Density-matrix bounds for sulfine (H₂CSO) as it twists about C–S, (8e, 7o)

The model geometry is planar Cs, with these bond lengths in Å: C–S 1.62; S–O 1.49; C–H1 1.09; C–H2 1.09. Angles: O–S–C 115°, H1–C–S 117°, H2–C–S 123°. Dihedral: H1–C–S–O 180°. From there the two halves turn rigidly about C–S, until the dihedral H1–C–S–O is θ = 180°, 160°, 140°, 125°, 110°, 100° and 90°. At each point H is the Coulomb Hamiltonian of 8 electrons in the 7 natural orbitals of a singlet CASSCF/cc-pVDZ solution, with 12 inner orbitals kept full. This finite model is defined by its integrals in double precision, and its lower bounds say nothing about the continuum.

Orbitals at 180° (main atomic weights):
1: π(C–S, S–O); S 3p 55%, O 2p 35%
2: σ(C–S); S 3p 47%, C 2p 30%
3: σ(S–O); O 2p 59%, S 3p 28%
4: mixed π; C 2p 45%, O 2p 45%
5: π*(C–S, S–O); C 2p 42%, S 3p 37%
6: σ*(S–O); S 3p 32%, O 2p 25%, S 3s 18%
7: σ*(C–S); S 3p 47%, C 2p 20%

E(θ) is H's lowest singlet eigenvalue, in millihartree (mEh) from −511.326 hartree. The correlation energy will mean its depth below the restricted Hartree–Fock solution of H that is reached from Φ, the closed-shell determinant of these orbitals with most weight in that state. How do the lower bounds hold up along this path, and do MP2 or coupled cluster fall below them?

Energy bounds are rounded outwards (lower ones down, upper ones up), and MP2, CCSD and CCSD(T) energies towards E. The bounds' gaps, and the percentages that follow, come from the printed numbers.

⟨H⟩ is linear in the one- and two-electron density matrices (the moments), so its minimum under conditions that every state obeys is a lower bound, here certified in interval arithmetic. The minimizing moments are called the optimum. With annihilators a, occupations n = a†a and their total N, ⟨B†B⟩ ≥ 0 for any linear combination B of monomials aa (D), a†a† (Q) or a†a (G). For aaa (T1) or a†aa (T2), the three-electron terms cancel in ⟨B†B + BB†⟩ ≥ 0. The moments are spin-invariant, and obey the sum rules ⟨X(N − 8)⟩ = ⟨XS_z⟩ = 0 for X = 1 or a†a.

Full CI gives the trial state Ψ, which is numerically exact, so the gaps below are the lower bounds' own slack.
θ | natural occupations | weight of Φ | correlation energy | E ≤
180° | 1.98 1.98 1.97 1.91 0.11 0.04 0.02 | 0.92 | 101 | −104.063
160° | 1.98 1.98 1.97 1.90 0.12 0.04 0.02 | 0.92 | 102 | −98.746
140° | 1.98 1.98 1.96 1.88 0.14 0.04 0.02 | 0.91 | 105 | −83.205
125° | 1.98 1.98 1.96 1.86 0.16 0.04 0.02 | 0.89 | 110 | −65.530
110° | 1.98 1.98 1.96 1.81 0.22 0.04 0.02 | 0.87 | 115 | −43.622
100° | 1.98 1.98 1.96 1.71 0.32 0.04 0.02 | 0.82 | 121 | −27.579
90° | 1.98 1.98 1.97 1.04 0.98 0.03 0.01 | 0.45 | 152 | −16.007

Lower bounds, with each gap as a share of the correlation energy:
θ | DQ | DQG | DQG+T1 | DQG+T1+T2
180° | −376 (269%) | −111.47 (7.3%) | −106.90 (2.8%) | −104.575 (0.51%)
160° | −373 (269%) | −106.37 (7.5%) | −101.71 (2.9%) | −99.253 (0.50%)
140° | −365 (268%) | −91.41 (7.8%) | −86.53 (3.2%) | −83.708 (0.48%)
125° | −355 (263%) | −74.38 (8.0%) | −69.30 (3.4%) | −66.045 (0.47%)
110° | −344 (261%) | −53.40 (8.5%) | −47.99 (3.8%) | −44.169 (0.48%)
100° | −335 (254%) | −38.17 (8.8%) | −32.41 (4.0%) | −28.177 (0.49%)
90° | −300 (187%) | −25.97 (6.6%) | −20.26 (2.8%) | −16.520 (0.34%)
mean seconds | 0.2 | 0.3 | 0.6 | 5.8

Next is the DQG optimum, uncertified. An eigenvalue is the least value of a condition's mean square over B with coefficients of norm 1 (– if above −10⁻⁵).
θ | DQG gap | largest difference from Ψ's occupations | T1 eigenvalue | T2 eigenvalue | gap closed by T1
180° | 7.407 | 0.012 | −0.0059 | −0.0081 | 62%
160° | 7.624 | 0.012 | −0.0062 | −0.0086 | 61%
140° | 8.205 | 0.013 | −0.0066 | −0.0091 | 59%
125° | 8.85 | 0.016 | −0.0067 | −0.0097 | 57%
110° | 9.778 | 0.019 | −0.0067 | −0.010 | 55%
100° | 10.591 | 0.023 | −0.0065 | −0.011 | 54%
90° | 9.963 | 0.0067 | −0.0066 | −0.010 | 57%

At 180°, Ψ has the leading weights |2222000⟩ 0.920, |2220200⟩ 0.037, |2211110⟩ 0.0083 (digits are occupations of that point's natural orbitals, in order). The DQG optimum violates T2, for example on orbitals 2 [σ(C–S)], 3 [σ(S–O)], 5 [π*(C–S, S–O)], 6 [σ*(S–O)] and 7 [σ*(C–S)]. Take B₁ = a†₅↓a₇↑a₂↑ and B₂ = a†₅↓a₆↑a₃↑ (braces are anticommutators).
rounded mean of | Ψ | DQG
{B₁†, B₁} = n₂↑(1−n₅↓)n₇↑ + (1−n₂↑)n₅↓(1−n₇↑) = n₅↓ − n₂↑n₅↓ + n₂↑n₇↑ − n₅↓n₇↑ | 0.0033 | 0.0025
{B₂†, B₂} = n₃↑(1−n₅↓)n₆↑ + (1−n₃↑)n₅↓(1−n₆↑) | 0.0038 | 0.0004
{B₁†, B₂} = [(1−n₅↓) + n₅↓]a†₂↑a†₇↑a₆↑a₃↑ = a†₂↑a†₇↑a₆↑a₃↑ | 0.0028 | 0.0025
In the last column the cross term's size exceeds the Cauchy–Schwarz limit √(0.0025×0.0004) = 0.0010. For B = B₁ − B₂, ⟨B†B + BB†⟩ = 0.0025 + 0.0004 − 2×0.0025 = −0.0021, against 0.0015 in Ψ. Alone, this 2×2 block gives E ≥ −111.39, closing 1.1% of the gap.

That optimum also violates T1, for example on orbitals 1 [π(C–S, S–O)], 4 [mixed π] and 5 [π*(C–S, S–O)]. Take B₁ = a₄↓a₄↑a₁↑ and B₂ = a₅↓a₅↑a₁↑.
rounded mean of | Ψ | DQG
{B₁†, B₁} = n₁↑n₄↑n₄↓ + (1−n₁↑)(1−n₄↑)(1−n₄↓) = 1 − n₁↑ − n₄↑ − n₄↓ + n₁↑n₄↑ + n₁↑n₄↓ + n₄↑n₄↓ | 0.9366 | 0.9348
{B₂†, B₂} = n₁↑n₅↑n₅↓ + (1−n₁↑)(1−n₅↑)(1−n₅↓) | 0.0393 | 0.0408
{B₁†, B₂} = [n₁↑ + (1−n₁↑)]a†₄↑a†₄↓a₅↓a₅↑ = a†₄↑a†₄↓a₅↓a₅↑ | −0.1869 | −0.1991
In the last column the cross term's size exceeds the Cauchy–Schwarz limit √(0.9348×0.0408) = 0.1953. For B = B₁ + 5B₂, ⟨B†B + BB†⟩ = 0.9348 + 25×0.0408 − 10×0.1991 = −0.0362, against 0.0501 in Ψ. Alone, this 2×2 block gains next to nothing.

At 100°, where the DQG gap is largest in mEh, Ψ has the leading weights |2222000⟩ 0.819, |2220200⟩ 0.133, |2202200⟩ 0.0047. The DQG optimum violates T1, for example on orbitals 3, 4 [mixed], 5 [π*(S–O)], 6 [σ*(S–O)] and 7 [σ*(C–S)]. Take B₁ = a₆↑a₅↑a₃↑ and B₂ = a₇↑a₅↑a₄↑.
rounded mean of | Ψ | DQG
{B₁†, B₁} = n₃↑n₅↑n₆↑ + (1−n₃↑)(1−n₅↑)(1−n₆↑) = 1 − n₃↑ − n₅↑ − n₆↑ + n₃↑n₅↑ + n₃↑n₆↑ + n₅↑n₆↑ | 0.0021 | 0.0023
{B₂†, B₂} = n₄↑n₅↑n₇↑ + (1−n₄↑)(1−n₅↑)(1−n₇↑) | 0.0013 | 0.0003
{B₁†, B₂} = [n₅↑ + (1−n₅↑)]a†₃↑a†₆↑a₇↑a₄↑ = a†₃↑a†₆↑a₇↑a₄↑ | 0.0008 | 0.0021
In the last column the cross term's size exceeds the Cauchy–Schwarz limit √(0.0023×0.0003) = 0.0008. For B = B₁ − B₂, ⟨B†B + BB†⟩ = 0.0023 + 0.0003 − 2×0.0021 = −0.0016, against 0.0018 in Ψ. Alone, this 2×2 block gives E ≥ −38.15, closing 0.2% of the gap.

That optimum also violates T2, for example on orbitals 5 [π*(S–O)], 6 [σ*(S–O)] and 7 [σ*(C–S)]. Take B₁ = a†₆↓a₇↑a₅↑ and B₂ = a†₇↓a₇↑a₅↑.
rounded mean of | Ψ | DQG
{B₁†, B₁} = n₅↑(1−n₆↓)n₇↑ + (1−n₅↑)n₆↓(1−n₇↑) = n₆↓ − n₅↑n₆↓ + n₅↑n₇↑ − n₆↓n₇↑ | 0.0098 | 0.0059
{B₂†, B₂} = n₅↑n₇↑(1−n₇↓) + (1−n₅↑)(1−n₇↑)n₇↓ | 0.0031 | 0.0004
{B₁†, B₂} = −[n₅↑n₇↑ − (1−n₅↑)(1−n₇↑)]a†₇↓a₆↓ = (1 − n₅↑ − n₇↑)a†₇↓a₆↓ | 0.0012 | 0.0024
In the last column the cross term's size exceeds the Cauchy–Schwarz limit √(0.0059×0.0004) = 0.0015. For B = B₁ − 2B₂, ⟨B†B + BB†⟩ = 0.0059 + 4×0.0004 − 4×0.0024 = −0.0021, against 0.0174 in Ψ. Alone, this 2×2 block gains next to nothing.

At 90°, Ψ has the leading weights |2222000⟩ 0.451, |2220200⟩ 0.427, |2221100⟩ 0.084. The DQG optimum violates T1, for example on orbitals 1 [σ(C–S)], 6 [σ*(S–O)] and 7 [σ*(C–S)]. Take B₁ = a₇↑a₆↓a₁↑ and B₂ = a₇↑a₆↑a₁↓.
rounded mean of | Ψ | DQG
{B₁†, B₁} = n₁↑n₆↓n₇↑ + (1−n₁↑)(1−n₆↓)(1−n₇↑) = 1 − n₁↑ − n₆↓ − n₇↑ + n₁↑n₆↓ + n₁↑n₇↑ + n₆↓n₇↑ | 0.0023 | 0.0008
{B₂†, B₂} = n₁↓n₆↑n₇↑ + (1−n₁↓)(1−n₆↑)(1−n₇↑) | 0.0011 | 0.0005
{B₁†, B₂} = [n₇↑ + (1−n₇↑)]a†₁↑a†₆↓a₆↑a₁↓ = a†₁↑a†₆↓a₆↑a₁↓ | 0.0000 | 0.0014
In the last column the cross term's size exceeds the Cauchy–Schwarz limit √(0.0008×0.0005) = 0.0006. For B = B₁ − B₂, ⟨B†B + BB†⟩ = 0.0008 + 0.0005 − 2×0.0014 = −0.0015, against 0.0034 in Ψ. Alone, this 2×2 block gains next to nothing.

MP2, CCSD (iterated from the CISD amplitudes) and CCSD(T) are floating-point values for the same H, on the restricted Hartree–Fock solution that Φ relaxes to. A value below a lower bound is marked with the first rung that shows it. Unmarked values lie above E.
θ | HOMO–LUMO gap (hartree) | MP2 | CCSD | CCSD(T)
180° | 0.50 | −83.3 | −100.6 | −103.32
160° | 0.49 | −77.5 | −95.2 | −97.98
140° | 0.46 | −60.3 | −79.4 | −82.37
125° | 0.43 | −40.4 | −61.3 | −64.59
110° | 0.39 | −14.5 | −38.6 | −42.51
100° | 0.35 | 7.4 | −21.4 | −26.30
90° | 0.27 | 50.3 | −2.6 | −22.5 < DQG+T1
CCSD(T) is below this H's exact energy at 90°, by at least −16.520 − (−22.5) = 5.98 mEh (3.9% of the correlation energy).

One point's lower bound and another's upper bound enclose E(90°) − E(180°), which the trial energies put at 88.056.
conditions | at least | at most | width over that
DQG | −25.97 − (−104.063) = 78.093 | −16.007 − (−111.47) = 95.463 | 20%
DQG+T1 | −20.26 − (−104.063) = 83.803 | −16.007 − (−106.90) = 90.893 | 8.1%
DQG+T1+T2 | −16.520 − (−104.063) = 87.543 | −16.007 − (−104.575) = 88.568 | 1.2%
DQG+T1 proves that 180° is the lowest of these points in this orbital space, whereas DQG cannot rule out 160°.